Anticommutation bounds for the Γ model on a 16-site fragment of the honeycomb lattice

With Pauli matrices X, Y, Z on 16 sites, H is the sum of
YᵢZⱼ + ZᵢYⱼ on i–j = 3–6, 4–7, 5–8, 9–12, 10–11
XᵢZⱼ + ZᵢXⱼ on i–j = 2–3, 4–5, 6–7, 8–11, 10–13, 12–16, 14–15
XᵢYⱼ + YᵢXⱼ on i–j = 1–5, 6–9, 7–10, 11–14, 12–13
Bound its lowest eigenvalue E₀.

Bounds, including those on the stars' eigenvalues, are rounded outwards (lower ones down, upper ones up). Percentages come from the printed bounds.

The 34 terms alone give E₀ ≥ −34×1 = −34. If strings P anticommute in pairs, (Σ cP)² = Σ c². Split H into such groups, and add up their minima:
  Y₃Z₆ + X₆Z₇ + Y₆X₉ ≥ −√3
  Z₃Y₆ + Z₂X₃ ≥ −√2
  Y₄Z₇ + Z₆X₇ + Y₇X₁₀ ≥ −√3
  Y₅Z₈ + X₄Z₅ + Y₁X₅ ≥ −√3
  Z₅Y₈ + Z₄X₅ + X₁Y₅ ≥ −√3
  Y₉Z₁₂ + X₁₂Z₁₆ + Y₁₂X₁₃ ≥ −√3
  Z₉Y₁₂ + Z₁₂X₁₆ + X₁₂Y₁₃ ≥ −√3
  Y₁₀Z₁₁ + Z₈X₁₁ + Y₁₁X₁₄ ≥ −√3
  Z₁₀Y₁₁ + X₈Z₁₁ + X₁₁Y₁₄ ≥ −√3
  X₁₀Z₁₃ + X₇Y₁₀ ≥ −√2
  the 6 terms left, one by one, ≥ −6
So E₀ ≥ −8×√3 − 2×√2 − 6×1 ≥ −22.685.

Halving some terms between two groups does better:
  0.5Y₃Z₆ + X₂Z₃ ≥ −√1.25
  0.5Y₃Z₆ + 0.5X₆Z₇ + Y₆X₉ ≥ −√1.5
  0.5Z₃Y₆ + Z₂X₃ ≥ −√1.25
  0.5Z₃Y₆ + 0.5Z₆X₇ + X₆Y₉ ≥ −√1.5
  Y₄Z₇ + 0.5Z₆X₇ + 0.5Y₇X₁₀ ≥ −√1.5
  Z₄Y₇ + 0.5X₆Z₇ + 0.5X₇Y₁₀ ≥ −√1.5
  Y₅Z₈ + X₄Z₅ + Y₁X₅ ≥ −√3
  Z₅Y₈ + Z₄X₅ + X₁Y₅ ≥ −√3
  Y₉Z₁₂ + X₁₂Z₁₆ + Y₁₂X₁₃ ≥ −√3
  Z₉Y₁₂ + Z₁₂X₁₆ + X₁₂Y₁₃ ≥ −√3
  0.5Y₁₀Z₁₁ + Z₈X₁₁ + 0.5Y₁₁X₁₄ ≥ −√1.5
  0.5Y₁₀Z₁₁ + Z₁₀X₁₃ + 0.5Y₇X₁₀ ≥ −√1.5
  0.5Z₁₀Y₁₁ + X₈Z₁₁ + 0.5X₁₁Y₁₄ ≥ −√1.5
  0.5Z₁₀Y₁₁ + X₁₀Z₁₃ + 0.5X₇Y₁₀ ≥ −√1.5
  X₁₄Z₁₅ + 0.5X₁₁Y₁₄ ≥ −√1.25
  Z₁₄X₁₅ + 0.5Y₁₁X₁₄ ≥ −√1.25
So E₀ ≥ −4×√1.25 − 8×√1.5 − 4×√3 ≥ −21.199.

Or split H into stars, each with half of each of one site's bonds. Their lowest eigenvalues are at least −1 for {1,2,15,16}, −1.367 for {3,4,8,9,13,14} and −1.708 for {5,6,7,10,11,12}, so E₀ ≥ −22.45.

From above, take a stabilizer state with Y₄Z₇ = Z₄Y₇ = X₂Z₃ = Z₂X₃ = X₈Z₁₁ = Z₈X₁₁ = X₁₀Z₁₃ = Z₁₀X₁₃ = X₁₂Z₁₆ = Z₁₂X₁₆ = X₁₄Z₁₅ = Z₁₄X₁₅ = X₁Y₅ = Y₁X₅ = X₆Y₉ = Y₆X₉ = −1. The other 18 terms average 0, as each anticommutes with one of these (Y₃Z₆ with X₂Z₃, Z₃Y₆ with Z₂X₃, Y₅Z₈ with X₈Z₁₁, Z₅Y₈ with X₈Z₁₁, Y₉Z₁₂ with X₁₂Z₁₆, Z₉Y₁₂ with X₁₂Z₁₆, Y₁₀Z₁₁ with Z₈X₁₁, Z₁₀Y₁₁ with X₈Z₁₁, …). So E₀ ≤ −16×1 = −16.

A Lanczos vector on 65,536 states certifies E₀ ≤ −19.30635. Relative to that upper bound, the groups are 9.8% off, the stars 16% and the stabilizer state 17%. A moment bound minimizes ⟨H⟩ requiring only ⟨O†O⟩ ≥ 0, for O in the span of 1 and:
  the 48 single Paulis (1080 moments after symmetry, 0.4 s): no gain over −34
  the 34 terms, knowing only which anticommute (Lovász): E₀ ≥ −21.197, 9.8% off
  the terms, with their true products (523 moments, 0.1 s): E₀ ≥ −21.197, 9.8% off

Uncertified means of each type of term:
term | Lovász | last relaxation | a ground state
YZ | −0.561 | −0.561 | −0.452
ZY | −0.561 | −0.561 | −0.440
XZ | −0.714 | −0.714 | −0.688
ZX | −0.714 | −0.714 | −0.687
XY | −0.560 | −0.560 | −0.512
YX | −0.560 | −0.560 | −0.533